The order of the levels of a power plus a logarithm

In the continuum in three dimensions, H = −∇² + V(r) (ħ = 1, mass ½), with V(r) = r + ln r. A level's label starts with its number of radial nodes plus one. In what order do the lowest levels come, and how short a proof does each step have?

Bounds are rounded outwards (lower ones down, upper ones up), and each staircase's heights away from the curve that it bounds, sometimes with an extra margin. Gaps between levels come from the printed numbers.

At a fixed energy ε, w = √r times the radial function obeys w″ = Qw in the variable ln r, with Q = (ℓ + ½)² + r²(V − ε). By Sturm's theorem its zeros count the sector's levels below ε, and raising Q can only remove zeros. So a staircase above Q can prove that one level is below ε, and a staircase below Q that the next is above. The table lists consecutive levels from a validated integration, with the running number of states, not counting spin. It then gives the uncertified kinetic energy, the gap to the next level, between the middles of their intervals and relative to the lower one's kinetic energy, a separating ε, and the fewest steps found for the two staircases, with at most 60 each and round radii.

level | E between | states | ⟨T⟩ | gap | ε | steps
1s | 2.566 and 2.567 | 1 | 1.14 | 129% | 3.6 | 5 + 4
1p | 4.032 and 4.033 | 4 | 1.48 | 57% | 4.3 | 12 + 9
2s | 4.869 and 4.870 | 5 | 1.71 | 19% | 5.09 | 32 + 20
1d | 5.187 and 5.188 | 10 | 1.77 | 40% | 5.4 | 13 + 8
2p | 5.895 and 5.896 | 13 | 1.98 | 14% | 6.1 | 26 + 21
1f | 6.182 and 6.183 | 20 | 2.03 | 21% | 6.3 | 20 + 25
3s | 6.603 and 6.604 | 21 | 2.19 | 9.6% | – | none found
2d | 6.814 and 6.815 | 26 | 2.22 | 12% | 7 | 26 + 20
1g | 7.076 and 7.077 | 35 | 2.28 | – | – | –

Three of these pairs of staircases are written out below. On a step of height ±k², let a be k times its length in ln r. Then y = w′/w becomes k(y + k tanh a)/(k + y tanh a) for +k², and k(y − k tan a)/(k + y tan a) for −k². A finite first step starts w at y = k, and the last step adds a zero if it's entered with y < −k. A wall is an infinitely high step, which starts w at zero or ends the count. Each row gives the radius where a step ends, its height (proved in interval arithmetic), a, the new y and the zeros so far. The proof itself uses unrounded a and y.

For 1s < 3.6, Q = 0.25 − 3.6r² + r³ + r² ln r, and a staircase above Q must give at least one zero:
r | height | a | y | zeros
0.59 | 0.26 | – | 0.5099 | 0
1 | −0.98 | 0.5223 | −0.04626 | 0
2.25 | −2.34 | 1.240 | −4.944 | 0
3.6 | 16.86 | 1.930 | 6.527 | 1
∞ | wall | – | – | 1

For 1p > 3.6, Q = 2.25 − 3.6r² + r³ + r² ln r, and a staircase below Q must give no zeros:
r | height | a | y | zeros
0.65 | 0.82 | – | 0.9055 | 0
1.05 | −0.51 | 0.3425 | 0.4483 | 0
3 | −1.71 | 1.373 | −2.241 | 0
∞ | 6.73 | – | k ≈ 2.594 | 0

For 1p < 4.3, Q = 2.25 − 4.3r² + r³ + r² ln r, and a staircase above Q must give at least one zero:
r | height | a | y | zeros
0.57 | 2.26 | – | 1.503 | 0
0.81 | 0.86 | 0.3259 | 1.189 | 0
1 | −0.17 | 0.08688 | 0.9214 | 0
1.2 | −1.04 | 0.1859 | 0.6236 | 0
1.4 | −1.95 | 0.2153 | 0.2899 | 0
1.65 | −2.77 | 0.2735 | −0.1686 | 0
2.4 | −3.6 | 0.7109 | −1.952 | 0
2.75 | −1.82 | 0.1837 | −3.012 | 0
3.1 | 1.6 | 0.1515 | −4.396 | 0
3.6 | 9.78 | 0.4676 | −7.839 | 0
4.8 | 49.92 | 2.033 | 14.04 | 1
∞ | wall | – | – | 1

For 2s > 4.3, Q = 0.25 − 4.3r² + r³ + r² ln r, and a staircase below Q must give at most one zero:
r | height | a | y | zeros
0.145 | 0.12 | – | 0.3464 | 0
0.3 | −0.22 | 0.3410 | 0.1426 | 0
0.46 | −0.73 | 0.3652 | −0.1731 | 0
0.66 | −1.52 | 0.4451 | −0.8158 | 0
0.95 | −2.82 | 0.6116 | −3.024 | 0
3 | −6.19 | 2.861 | −1.708 | 1
3.7 | −1.57 | 0.2628 | −3.229 | 1
5.1 | 9.94 | 1.012 | −3.783 | 1
∞ | 63.43 | – | k ≈ 7.964 | 1

For 1d < 5.4, Q = 6.25 − 5.4r² + r³ + r² ln r, and a staircase above Q must give at least one zero:
r | height | a | y | zeros
0.92 | 6.26 | – | 2.502 | 0
1.25 | 2.39 | 0.4739 | 1.858 | 0
1.5 | 0.12 | 0.06316 | 1.404 | 0
1.75 | −1.61 | 0.1956 | 0.9456 | 0
1.95 | −3.21 | 0.1939 | 0.5381 | 0
2.2 | −4.32 | 0.2507 | 0.005408 | 0
3 | −5.42 | 0.7221 | −2.041 | 0
3.3 | −3.61 | 0.1811 | −2.974 | 0
3.6 | −0.47 | 0.05965 | −4.068 | 0
4 | 6.04 | 0.2589 | −5.934 | 0
4.6 | 21.62 | 0.6499 | −12.11 | 0
6 | 92.36 | 2.554 | 10.68 | 1
∞ | wall | – | – | 1

For 2p > 5.4, Q = 2.25 − 5.4r² + r³ + r² ln r, and a staircase below Q must give at most one zero:
r | height | a | y | zeros
0.51 | 0.8 | – | 0.8944 | 0
0.74 | −0.5 | 0.2632 | 0.5250 | 0
0.96 | −1.9 | 0.3588 | 0.007041 | 0
1.25 | −3.9 | 0.5213 | −1.125 | 0
1.55 | −6 | 0.5269 | −3.479 | 0
3.7 | −10.3 | 2.792 | −1.657 | 1
4.5 | −3.2 | 0.3502 | −3.491 | 1
∞ | 14.4 | – | k ≈ 3.795 | 1